Lower bounds from smaller clusters, for a biexciton with hole mass 1.25 and electron mass 1 in a plane

Four point charges move in a continuous plane, with H = Σ pᵢ²/2mᵢ + Σᵢ<ⱼ qᵢqⱼ/rᵢⱼ and ħ = 1. Particles 1 to 4 have charges +1, +1, −1, −1 and masses 1.25, 1.25, 1, 1. E is the bottom of the spectrum, at zero total momentum, with identical particles symmetric in space. Labels such as 13 name groups of particles. Bound E by splitting H.

Bounds are rounded outwards (lower ones down, upper ones up). Gaps, and percentages of them, come from the printed numbers.

If H is split into pieces, E is at least the sum of their ground energies. An attraction −g/r with kinetic energy νk²/2, where the momentum k is conjugate to the separation, has the ground energy −2g²/ν. An isolated pair has ν = 1/mᵢ + 1/mⱼ:
attracting pairs | g | ν | energy alone
13, 14, 23, 24 | 1 | 1.8 | −10/9

Drop the repulsions (12, 34) and divide each particle's kinetic energy equally among its attractions. Rounded down, the pairs get ν₁₃ = ν₁₄ = ν₂₃ = ν₂₄ = 0.9, so E ≥ −2[4 × 1/0.9] ≥ −8.8889. Tuning the shares was found to gain under 1%.

At zero total momentum p₁ can be eliminated, and any combination Σcₙpₙ with cⱼ − cᵢ = 1 (and c₁ = 0) is conjugate to the separation of i and j. A semidefinite program picks
k₁₃ = 0.553p₂ + p₃ + 0.382p₄, ν₁₃ = 1.308
k₁₄ = 0.553p₂ + 0.382p₃ + p₄, ν₁₄ = 1.308
k₂₃ = −0.553p₂ + 0.447p₃ − 0.171p₄, ν₂₃ = 1.308
k₂₄ = −0.553p₂ − 0.171p₃ + 0.447p₄, ν₂₄ = 1.308
To three decimals, Σνk² is 1.6p₂² + 1.798p₃² + 1.798p₄² + 1.6p₂·p₃ + 1.6p₂·p₄ + 1.599p₃·p₄, and twice the kinetic energy is 1.6p₂² + 1.8p₃² + 1.8p₄² + 1.6p₂·p₃ + 1.6p₂·p₄ + 1.6p₃·p₄. Unrounded, the latter minus the former is positive semidefinite. So E ≥ −2[4 × 1/1.308] ≥ −6.1163.

A triple can also keep part of a repulsion. Each takes a positive part of the kinetic form, which fixes its three ν (rounded here, with their shares of the isolated values; the rest of each is spent in triples that lack that pair). Its energy is at least inf (hφ)/φ for its Hamiltonian h and any φ > 0 (Barta). Here log φ is a polynomial of 255 terms in compactified distances, and Bernstein expansions verify the infimum. With optimized shares:
134 (and likewise 234): potential −0.48/r₁₃ − 0.48/r₁₄ + 0.5/r₃₄, with ν₁₃ = 0.7982 (44%), ν₁₄ = 0.7982 (44%), ν₃₄ = 0.1771 (8.9%). Its pair 13 alone would have −0.5773, and the triple is above −0.68273.
123 (and likewise 124): potential −0.52/r₁₃ − 0.52/r₂₃ + 0.5/r₁₂, with ν₁₃ = 0.9108 (51%), ν₂₃ = 0.9108 (51%), ν₁₂ = 0.1641 (10%). Its pair 13 alone would have −0.5938, and the triple is above −0.74330.
So E ≥ −2 × 0.68273 − 2 × 0.74330 ≥ −2.8521.

From above, 200 correlated Gaussians give E ≤ −2.4382, in ball arithmetic. Relative to that energy:
pieces | E ≥ | gap | seconds
pairs, equal shares | −8.8889 | 265% | –
pairs, mixed momenta | −6.1163 | 151% | 0.01
triples | −2.8521 | 17% | 130
Thus −2.8521 ≤ E ≤ −2.4382, from the row for triples. Triples close 89% of the gap that pairs leave.

The rest is uncertified. The triples' own trial energies add up to −2.8279, so up to about 5.8% of their gap comes from bounding them, and the rest from the splitting. With the repulsions dropped, the best triples would give about −5.87. In the Gaussian state the repulsion is 0.959 (12) and 0.953 (34), or 52% of the pairs' gap of 3.6781. Each triple's mean in that state exceeds its bound. The last column is the loss, relative to |E|, of the best splitting without that triple and its copies.
triple | mean | excess, over all copies | loss without it
134 (×2) | −0.57416 | 0.21714 | 48%
123 (×2) | −0.64495 | 0.19670 | 53%

The relaxations' optimal ⟨1/r⟩, beside the Gaussian state's:
pairs | coupling | pairs' optimum | triples' optimum | Gaussians
12 | +1 | dropped | 0.85 | 0.959
13, 14, 23, 24 | −1 | 3.06 | 1.8 | 1.70
34 | +1 | dropped | 0.80 | 0.953